A donor in a parabolic well and a perpendicular magnetic field

The confinement has ω_z = 0.5, and B = 3 lies along z. In effective atomic units and without spin, H = ½(p + A)² + 0.125z² − 1/r, with A = (−1.5y, 1.5x, 0). Enclose E, the lowest level with L_z = m = 0 and even parity under z → −z, in the 3D continuum.

Bounds, including intermediate ones, are rounded outwards (lower ones down, upper ones up). Gaps and percentages come from the printed numbers.

In this sector H = H₀ − 1/r with H₀ = ½p² + 1.125ρ² + 0.125z², where ρ² = x² + y². Its transverse frequency is 1.5. Its spectrum in the sector starts at E₀ = 1.5 + 0.5·0.5 = 1.75.

Dropping the harmonic terms leaves the Coulomb level n = 1, so E ≥ −1/2. By the diamagnetic inequality, 0.27(p + A)² − 1/r ≥ −0.5/0.54. The rest of H is at least 0.859, so E ≥ −0.067. Giving 0.3p² to the attraction puts its level n = 1 at −0.5/0.6. Then H₀ − 0.3p² starts at 1.75·√0.4 ≥ 1.106. Together, E ≥ 0.272. From above, the trial function e^(−λr) with nℓ = 1s has ⟨H⟩ = 0.5λ² − λ + 2.375/λ², and λ = 1.8 gives E ≤ 0.554.

To prove E ≥ ε, show that H − ε has no negative eigenvalue. For a share t of the kinetic energy, write H − ε = [t(p² + λ²)/2 − 1/r] + W. The bracket is diagonal in the Sturmians, which are Coulomb functions with the common exponent λ and ⟨1/r⟩ = 1. Its entries are tλn − 1, with n = radial nodes + ℓ + 1, so only the first few are negative. If W ≥ 0, then W ≥ WP(PWP)⁻¹PW for any projector P (Aronszajn), and with P on a few Sturmians that leaves a finite matrix. For one function φ, with w = ⟨s, Wφ⟩ on each Sturmian s, the determinant changes sign, so that one negative eigenvalue is lifted, if ⟨φ, Wφ⟩ + Σw²/(tλn − 1) < 0. Sturmians left out of a table have w = 0.

Take t = 0.404, λ = 2.2 and ε = 0.373. Then H₀ − 0.202p² starts at 1.75·√0.596 ≥ 1.3510. That is at least ε + tλ²/2 = 1.35068, so W ≥ 0. For the single Sturmian φ with nℓ = 1s,
  Wφ = [1.3112/r − 2.793 + 1.125ρ² + 0.125z²]φ.
The table has each operator's element between s and φ at λ = 1. By scaling, w is their sum with the weights −2.793/2.2 ≈ −1.2695, 1.125/2.2³ ≈ 0.10565 and 0.125/2.2³ ≈ 0.011739, plus 1.3112 for s = φ.
s (nℓ) | overlap | ρ² | z² | w | tλn − 1 | w²/(tλn − 1)
1s | 1 | 2 | 1 | 0.2647 | −0.1112 | −0.6301
2s | −√2/2 | −3√2 | −3√2/2 | 0.4245 | 0.7776 | 0.2317
3s | 0 | 2√3 | √3 | 0.3863 | 1.6664 | 0.08955
3d | 0 | −√6 | √6 | −0.2300 | 1.6664 | 0.03175
4s | 0 | −1 | −1/2 | −0.1115 | 2.5552 | 0.004865
4d | 0 | 1 | −1 | 0.09391 | 2.5552 | 0.003451
The last column and ⟨φ, Wφ⟩ = 0.2647 add up to −0.0041 < 0. That lifts the bracket's only negative entry, so E ≥ 0.373.

A mixture φ = Σ c·s does better, at t = 0.33, λ = 2.5 and ε = 0.38. Then H₀ − 0.165p² starts at 1.75·√0.67 ≥ 1.4324. That covers ε + tλ²/2 = 1.41125. With ⟨X⟩ for ⟨s, Xφ⟩ at λ = 2.5,
  w = ⟨s, Wφ⟩ = 1.675·n·c − 3.505⟨1⟩ + 1.125⟨ρ²⟩ + 0.125⟨z²⟩.
s (nℓ) | c | ⟨1⟩ | ⟨ρ²⟩ | ⟨z²⟩ | w | tλn − 1 | w²/(tλn − 1)
1s | 20 | 9.131 | 3.424 | 1.712 | 5.562 | −0.175 | −176.8
2s | −4 | −8.367 | −7.760 | −3.880 | 6.711 | 0.65 | 69.29
3s | −1 | 0.75959 | 6.5066 | 3.2533 | 0.03922 | 1.475 | 0.0010
3d | 0 | 0 | −4.447 | 4.447 | −4.447 | 1.475 | 13.41
4s | 0 | 0.6928 | −1.102 | −0.5510 | −3.737 | 2.3 | 6.072
4d | 0 | 0 | 1.789 | −1.789 | 1.789 | 2.3 | 1.392
5s | 0 | 0 | −1.173 | −0.5867 | −1.393 | 3.125 | 0.62
5d | 0 | 0 | 0.5670 | −0.5670 | 0.5670 | 3.125 | 0.10
6s | 0 | 0 | 0.4525 | 0.2263 | 0.5374 | 3.95 | 0.073
6d | 0 | 0 | −0.3387 | 0.3387 | −0.3387 | 3.95 | 0.029
Here Σ cw = 84.36 and the last column sums to −85.81. Their total is negative, so E ≥ 0.38.

Now P takes all Sturmians with n ≤ N. The upper bound is Rayleigh–Ritz's in the same shells, with its own λ, and both are checked in interval arithmetic.
N | functions | λ | t | lower | upper | gap/binding | seconds, given λ
1 | 1 | 2.2 | 0.404 | 0.373 | 0.56 | 0.14 | 0.01
2 | 2 | 3 | 0.2516 | 0.3815 | 0.454 | 0.053 | 0.01
3 | 4 | 2.3 | 0.3757 | 0.3889 | 0.404 | 0.011 | 0.01
5 | 9 | 2.3 | 0.3752 | 0.39079 | 0.3926 | 0.0013 | 0.01
7 | 16 | 3 | 0.2498 | 0.391493 | 0.391644 | 1.1e-4 | 0.02
10 | 30 | 4 | 0.1524 | 0.3915558 | 0.3915614 | 4.1e-6 | 0.02
14 | 56 | 4 | 0.15 | 0.391560269 | 0.391560300 | 2.3e-8 | 0.01
The binding energy obeys 1.358439700 ≤ E₀ − E ≤ 1.358439731, and relative gaps use its lower end. The earlier lower bounds fall short of the best upper one by 66% (free atom), 34% (diamagnetic inequality), 8.8% (shared kinetic energy), 1.4% (one-function projection) and 0.85% (mixture).

Perturbation theory from −1/2 adds 2.375 at first order, and −15523/768 (ℓ = 0) and −10/3 (ℓ = 2) at second order. Its total, −21.7, is below the best lower bound by 1630% of the binding energy.

Keeping only the lowest angular momenta, at N = 7 and the same λ, with t searched afresh:
max ℓ | its weight in ψ at N = 14 (uncertified) | lower | upper
0 | 0.9823 | 0.3887 | 0.435
2 | 0.0172 | 0.39145 | 0.3938
4 | 4.9e-4 | 0.391484 | 0.39175

The best Ritz function's moments (uncertified), with the first trial's in brackets, are ⟨1/r⟩ ≈ 1.62 (1.80), ⟨ρ²⟩ ≈ 0.489 (0.617) and ⟨z²⟩ ≈ 0.405 (0.309).

Other levels, bounded the same way:
sector | level | lower | upper | level − E ≥ | ≤
m = 0, odd in z | 1 | 1.5597 | 1.5598 | 1.1681 | 1.1683
m = −1, even in z | 1 | 0.8941 | 0.8943 | 0.5025 | 0.5028
m = −1, odd in z | 1 | 1.6704 | 1.6705 | 1.2788 | 1.2790

Varying B:
B | E₀ | binding at least | at most
1.05 | 0.775 | 1.0189 | 1.0190
2.1 | 1.3 | 1.2256 | 1.2257
3 | 1.75 | 1.3584 | 1.3585
4.2 | 2.35 | 1.5016 | 1.5017